A two-electron Si quantum dot in a magnetic field

Two electrons move in a continuous plane with ħω₀ = 1 meV of parabolic confinement and a perpendicular field of 3 T. Si is modelled by one band with m* = 0.19, dielectric constant 11.7 and |g*| = 2, taking 1 hartree = 27211.4 meV and μ_B = 0.057884 meV/T as exact. Is the ground state a singlet or a triplet?

Bounds on ε, on energies and on the fields at which levels change order are rounded outwards (lower ones down, upper ones up). Percentages come from the printed bounds.

In meV, ½ħω_c = 0.057884 × 3/0.19 = 0.913958, ħω = √(1² + 0.913958²) = 1.35474, and the effective hartree is 27211.4 × 0.19/11.7² = 37.7688. So the relative motion is p² + r²/4 + λ/r with λ = √(37.7688/1.35474) = 5.28006. If λ/r raises its lowest level of angular momentum m by ε, the energy is 1.35474(2 + m + ε) − 0.913958m, less 2 × 0.057884 × 3 = 0.34730 for the triplets of odd m. Only m ≥ 0 can win.

In the free state, Bazley gives ε ≥ min(λ/⟨r⟩, 2), and first order ε ≤ λ⟨r⟩/(2m + 1). The tangent 1/r ≥ 3/2a − r²/2a³ leaves an oscillator.
m | ⟨r⟩ | Bazley | a | tangent | first order
0 | √(π/2) | 2.000 | 2.3 | 3.4435 + 1(√0.1321 − 1), so 2.806 | 6.618
1 | (3/2)√(π/2) | 2.000 | 2.6 | 3.0462 + 2(√0.3992 − 1), so 2.309 | 3.309
2 | (15/8)√(π/2) | 2.000 | 2.9 | 2.7311 + 3(√0.5670 − 1), so 1.990 | 2.482
3 | (35/16)√(π/2) | 1.925 | 3.1 | 2.5549 + 4(√0.6455 − 1), so 1.768 | 2.068
4 | (315/128)√(π/2) | 1.711 | 3.4 | 2.3294 + 5(√0.7313 − 1), so 1.605 | 1.810

Now let f be that state times n powers of r. Rayleigh–Ritz gives upper bounds, and the inner projection λ/r ≥ λ|g⟩⟨g|r|g⟩⁻¹⟨g|, on the functions g = (free Hamiltonian − energy)f, gives lower ones.
m | at λ = 0 | simple bounds | n = 8
0 | 2.709 | [6.510, 11.676] | [7.39907, 7.39908]
1 | 2.803 | [5.931, 7.286] | [6.44279, 6.44280]
2 | 3.591 | [6.300, 6.954] | [6.60919, 6.60920]
3 | 3.685 | [6.292, 6.487] | [6.30245, 6.30246]
4 | 4.473 | [6.790, 6.925] | [6.81047, 6.81048]
The tangent at a = 3.7 puts m = 5 above 6.569 even with the Zeeman term, and rises by about 0.29 for each further m. So the ground state is the m = 3 triplet, with the m = 2 singlet 0.30673 to 0.30675 meV higher. Of the listed m, the simple bounds would leave m = 1, 2 and 3 open.

The first five m have these energies at other fields, where a higher m may lie lower.
B (T) | ħω | λ | m = 0 | m = 1 | m = 2 | m = 3 | m = 4
0 | √(1 + 0²) = 1.000 | 6.146 | [5.847, 5.848] | [6.050, 6.051] | [6.554, 6.555] | [7.226, 7.227] | [7.994, 7.995]
0.75 | √(1 + 0.22849²) = 1.0258 | 6.068 | [5.963, 5.964] | [5.858, 5.859] | [6.236, 6.237] | [6.614, 6.615] | [7.261, 7.262]
1.5 | √(1 + 0.45698²) = 1.0995 | 5.861 | [6.292, 6.293] | [5.892, 5.893] | [6.175, 6.176] | [6.295, 6.296] | [6.864, 6.865]
4.5 | √(1 + 1.371²) = 1.697 | 4.718 | [8.822, 8.823] | [7.342, 7.343] | [7.457, 7.458] | [6.800, 6.801] | [7.326, 7.327]
6 | √(1 + 1.8279²) = 2.0836 | 4.258 | [10.367, 10.368] | [8.388, 8.389] | [8.491, 8.492] | [7.525, 7.526] | [8.114, 8.115]
9 | √(1 + 2.742²) = 2.919 | 3.597 | [13.544, 13.545] | [10.611, 10.612] | [10.759, 10.760] | [9.246, 9.247] | [10.025, 10.026]

These selected pairs of levels provably change order:
m | n | between (T) | width/upper end | time
0 and 1 | 2 | not resolved | – | –
0 and 1 | 3 | 0.425 and 0.500 | 15% | 0.36 s
0 and 1 | 4 | 0.4889 and 0.4900 | 0.22% | 0.20 s
0 and 1 | 6 | 0.48948 and 0.48949 | 0.0020% | 0.17 s
1 and 3 | 8 | 2.56288 and 2.56289 | 0.00039% | 0.25 s